Weighted cluster bounds for the ionic t–V model on a two-dimensional net with 12-rings and six sites per cell at n = 2/3

Spinless fermions move on an infinite two-dimensional lattice with sites A, B, C, D, E and F in each cell. Each cell's bonds, with the far end's cell offset in brackets, are of three types:
  α: A–B, A–C
  β: C–F, E–B(1,0), E–B(0,1), F–C(1,1)
  γ: D–E, D–F
Coordination numbers are 2 for A and D, and 3 for B, C, E and F.

  H = Σ_bonds [−t T_ij + V n_i n_j] + Σ_sites ε n_i,

with T_ij = c†_i c_j + h.c. and n_i = c†_i c_i. Here t = 1 and V = 4; ε = −0.5 on A, E and F; ε = 0.5 on B, C and D. There are n = 2/3 fermions per site, or 4 per cell, and e is the ground-state energy per site. How well do clusters of 2 to 14 sites bound e from below?

Bounds are rounded outwards (lower ones down, upper ones up), and levels are rounded down unless marked “about”; a tiny safety margin can shift even round values. Unless stated otherwise, gaps and percentages come from the printed numbers.

Single bonds. Sharing each site's terms equally among its bonds writes H − μ Σ n_i, with μ = 13.5, as a sum of two-site operators h.
  α, 2 per cell (1 = A, 2 = B): h = −T_12 + 4 n_1 n_2 − 7 n_1 − (13/3) n_2. With N = 0 to 2 fermions the lowest levels are 0, −22/3 and −22/3.
  β, 4 per cell (1 = C, 2 = F): h = −T_12 + 4 n_1 n_2 − (13/3) n_1 − (14/3) n_2. The levels are 0, −4.5 − (1/6)√37 ≥ −5.5138 and −5.
  γ, 2 per cell (1 = D, 2 = E): h = −T_12 + 4 n_1 n_2 − 6.5 n_1 − (14/3) n_2. The levels are 0, −67/12 − (1/12)√265 ≥ −6.9400 and −43/6.
A cell has ⟨Σ n_i⟩ = 4, so e ≥ [2 × (−7.3334) + 4 × (−5.5138) + 2 × (−7.1667) + 13.5 × 4]/6 ≥ 0.4907.

Upper bounds come from trial states. Uncorrelated sites, filled at random so as to minimize just the on-site terms, have energy 29/18. A Hartree–Fock state with about equal densities on equivalent sites gives e ≤ 1.0041. Separate strips holding 11/12 of the bonds, in matrix-product states of bond dimension 50, give e ≤ 1.0338. A gap is the distance from a lower bound to 1.0041, relative to the energy 29/18 − 1.0041 ≈ 0.6070 gained over the uncorrelated sites.

Anderson's clusters. Averaging a ground state over the lattice's symmetries keeps its energy and gives equivalent terms equal means. The equivalent sites are B ~ C and E ~ F. So if a cluster operator h has the same total coefficient, for each type of term, as one cell of H − μ Σ n_i, then 6e − 4μ = ⟨h⟩, which is at least the lowest level λ of h over all sectors of particle number. Each bound has its own best μ, and a cluster's means refer to a mixture of the lowest states of h with the right density. Several clusters (I, II, …) may share h, and then their λ add. In equal sharing, each of them counts once for every symmetric copy that it has per cell. The table gives the lower bound on e when each total is shared equally, and when the shares are optimized. Sites are named by position, so B10 is site B of cell (1,0).
row | sites | shape | bonds | largest sector | equal weights | optimized | gap | seconds
(a) | A00 C00 F00; D00 E00 F00 | path; path | 1α 1β; 2γ | 3 | 0.5381 | 0.5429 | 76% | <0.1
(b) | A00 C00 D00 F00 | path | 1α 1β 1γ | 6 | 0.5959 | 0.5959 | 67% | <0.1
(c) | A00 B00 C00 D00 F00 | path | 2α 1β 1γ | 10 | 0.2430 | 0.6014 | 66% | <0.1
(d) | A00 C00 D00 F00 C11 | tree | 1α 2β 1γ | 10 | 0.7443 | 0.9003 | 17% | <0.1
(e) | A00 B00 C00 D00 E00 F00 | path | 2α 1β 2γ | 20 | 0.0628 | 0.6033 | 66% | <0.1
(f) | C00 D00 F00 A11 C11 F11 | tree | 1α 3β 1γ | 20 | −0.2832 | 0.9201 | 14% | <0.1
(g) | A00 B00 C00 D00 E00 F00 B01 | path | 2α 2β 2γ | 35 | 0.4928 | 0.6042 | 66% | 0.1
(h) | C00 D00 E00 F00 A11 C11 F11 | tree | 1α 3β 2γ | 35 | 0.0596 | 0.9256 | 13% | 0.1
(i) | A00 B00 C00 D00 E00 F00 A01 B01 | path | 3α 2β 2γ | 70 | 0.3710 | 0.6042 | 66% | 0.2
(j) | C00 D00 E00 F00 A11 B11 C11 F11 | tree | 2α 3β 2γ | 70 | 0.3591 | 0.9651 | 6.4% | 0.2
(k) | A00 B00 C00 D00 E00 F00 A01 B01 C01 | path | 4α 2β 2γ | 126 | 0.2446 | 0.6042 | 66% | 0.1
(l) | C00 D00 F00 A11 B11 C11 D11 F11 C22 | tree | 2α 4β 2γ | 126 | 0.7691 | 0.9851 | 3.1% | 0.1
(m) | D00 E00 F00 A01 B01 C01 D01 E01 F01 B11 | path | 2α 3β 4γ | 252 | 0.2890 | 0.6042 | 66% | 0.5
(n) | C00 D00 E00 F00 A11 B11 C11 D11 F11 C22 | tree | 2α 4β 3γ | 252 | 0.4948 | 0.9883 | 2.6% | 0.4
(o) | D00 E00 F00 A01 B01 C01 D01 E01 F01 A11 B11 C11 | 12-ring | 4α 4β 4γ | 924 | 0.6043 | 0.6043 | 66% | 0.2
(p) | C00 D00 F00 A11 B11 C11 D11 E11 F11 A22 C22 F22 | tree | 3α 5β 3γ | 924 | 0.1157 | 0.9902 | 2.3% | 2
(q) | C00 D00 E00 F00 A01 B01 C01 D01 E01 F01 B10 A11 B11 C11 | 12-ring, two dangling sites | 4α 6β 4γ | 3432 | 0.6162 | 0.9549 | 8.1% | 4
(r) | C00 D00 E00 F00 A11 B11 C11 D11 E11 F11 A22 B22 C22 F22 | tree | 4α 5β 4γ | 3432 | 0.3977 | 0.9915 | 2.1% | 13
With equal weights (c), (e), (f), (g), (h), (i), (j), (k), (m), (n), (o), (p), (q) and (r) each lose to some smaller cluster. Optimized, (d) with 5 sites beats every equal-weight row. At equal size, optimized (p) beats (o) and (r) beats (q) despite having fewer bonds.

Number the sites as listed, from 1. Row (a) has bonds α 12, β 23 in I and γ 12 13 in II. Its optimized weights, at μ = 14.14, round to
  h on I = −2 T_12 − 4 T_23 + 8 n_1 n_2 + 16 n_2 n_3 − 14.64 n_1 − 27.28 n_2 − 20.57 n_3.
  h on II = −2(T_12 + T_13)/2 + 8(n_1 n_2 + n_1 n_3)/2 − 13.64 n_1 − 8.71(n_2 + n_3)/2.
With 0, 1, 2, … fermions the lowest levels are about 0.00, −29.37, −38.953, −38.49 on I; 0.00, −13.85, −14.350, −14.350 on II. The proved minima give e ≥ [−38.9526 − 14.3501 + 14.14 × 4]/6 ≥ 0.5428. Keeping more decimals of the minima gives 0.5429.

Row (d) has bonds α 12, β 24 45, γ 34. Its optimized weights, at μ = 10.87, round to
  h = −2 T_12 − 1.81 T_24 − 2.19 T_45 − 2 T_34 + 8 n_1 n_2 + 10.89 n_2 n_4 + 5.11 n_4 n_5 + 8 n_3 n_4 − 11.37 n_1 − 16.22 n_2 − 4.52 n_5 − 10.37 n_3 − 22.74 n_4.
The levels are about 0.00, −23.74, −35.53, −38.077, −38.080, −33.22. The proved minimum gives e ≥ [−38.0797 + 10.87 × 4]/6 ≥ 0.9000. A separate certificate, not shown, has less rounded coefficients, and its own minimum over all particle numbers gives 0.9003.

Row (f) has bonds α 45, β 13 35 56, γ 23. Its optimized weights, at μ = 8.85, round to
  h = −2 T_45 − 2.84 T_35 − 1.16 T_56 − 2 T_23 + 8 n_4 n_5 + 8.74 n_1 n_3 + 4.46 n_3 n_5 + 2.8 n_5 n_6 + 8 n_2 n_3 − 9.35 n_4 − 6.67 n_1 − 10.03 n_5 − 8.35 n_2 − 17.63 n_3 − 1.07 n_6.
The levels are about 0.00, −18.96, −28.71, −29.72, −29.879, −29.05, −21.10. The proved minimum gives e ≥ [−29.8795 + 8.85 × 4]/6 ≥ 0.9200. A separate certificate with less rounded coefficients gives 0.9201.

Row (l) has bonds α 45 46, β 13 36 68 89, γ 23 78. In its certificate, at μ = 9.97, h is the sum over rows of the coefficient times the average of the operators.
operators | equal share | mean at equal shares (uncertified) | optimized coefficient, rounded
T_ij on α bonds, total −2:
  T_45 | 1/2 | 0.14 | −0.63
  T_46 | 1/2 | 0.31 | −1.37
T_ij on β bonds, total −4:
  T_13, T_89 | 1/2 | 0.65 | −1.23
  T_36, T_68 | 1/2 | 0.17 | −2.77
n_i n_j on α bonds, total 8:
  n_4 n_5 | 1/2 | 0.67 | 4.92
  n_4 n_6 | 1/2 | 0.03 | 3.08
n_i n_j on β bonds, total 16:
  n_1 n_3, n_8 n_9 | 1/2 | 0.33 | 6.89
  n_3 n_6, n_6 n_8 | 1/2 | 0.02 | 9.11
n_i on B and C, total −18.94:
  n_1, n_9 | 1/2 | 0.67 | −5.79
  n_5 | 1/4 | 0.71 | −4.83
  n_6 | 1/4 | 0.06 | −8.32
The terms that leave no choice add −2(T_23 + T_78)/2 + 8(n_2 n_3 + n_7 n_8)/2 − 10.47 n_4 − 9.47(n_2 + n_7)/2 − 20.94(n_3 + n_8)/2.
The levels are about 0.00, −12.11, −22.08, −32.44, −33.23, −33.969, −33.969, −33.79, −33.05, −27.82. The proved minimum gives e ≥ [−33.9695 + 9.97 × 4]/6 ≥ 0.9850. A separate certificate with less rounded coefficients gives 0.9851. Equal weights let ⟨n_5⟩ exceed ⟨n_6⟩ by 0.65, and the optimum brings both to about 0.17.

Reweighting (l) gains 0.2160, or 92% of its gap at equal weights. By the unrounded bounds of separate runs, reweighting only n_i gives 91% of that gain, only n_i n_j gives 69% and only T_ij gives 18%. Reweighting all but n_i gives 98%, all but n_i n_j gives over 99% and all but T_ij gives 98%.

The gap 0.0190 of (l) splits among the terms of H by the difference of their uncertified means:
term | coefficient per site | mean in the bound | in the best trial state | part of the gap
T_ij on α bonds | −1/3 | 0.2328 | 0.2023 | 0.0102
T_ij on β bonds | −2/3 | 0.4180 | 0.3503 | 0.0451
T_ij on γ bonds | −1/3 | 0.1100 | 0.0308 | 0.0264
n_i n_j on α bonds | 4/3 | 0.1412 | 0.0720 | −0.0923
n_i n_j on β bonds | 8/3 | 0.0713 | 0.0476 | −0.0632
n_i n_j on γ bonds | 4/3 | 0.8371 | 0.9241 | 0.1160
n_i on A | −1/12 | 0.9659 | 0.9774 | −0.0010
n_i on B and C | 1/6 | 0.1655 | 0.0841 | −0.0136
n_i on D | 1/12 | 0.9703 | 0.9934 | 0.0019
n_i on E and F | −1/6 | 0.8664 | 0.9305 | −0.0107
These approximate parts add up to 0.0188.

Result: 0.9915 ≤ e ≤ 1.0041, a gap of 2.1%. The lower bound comes from row (r), by a separate certificate that is not shown.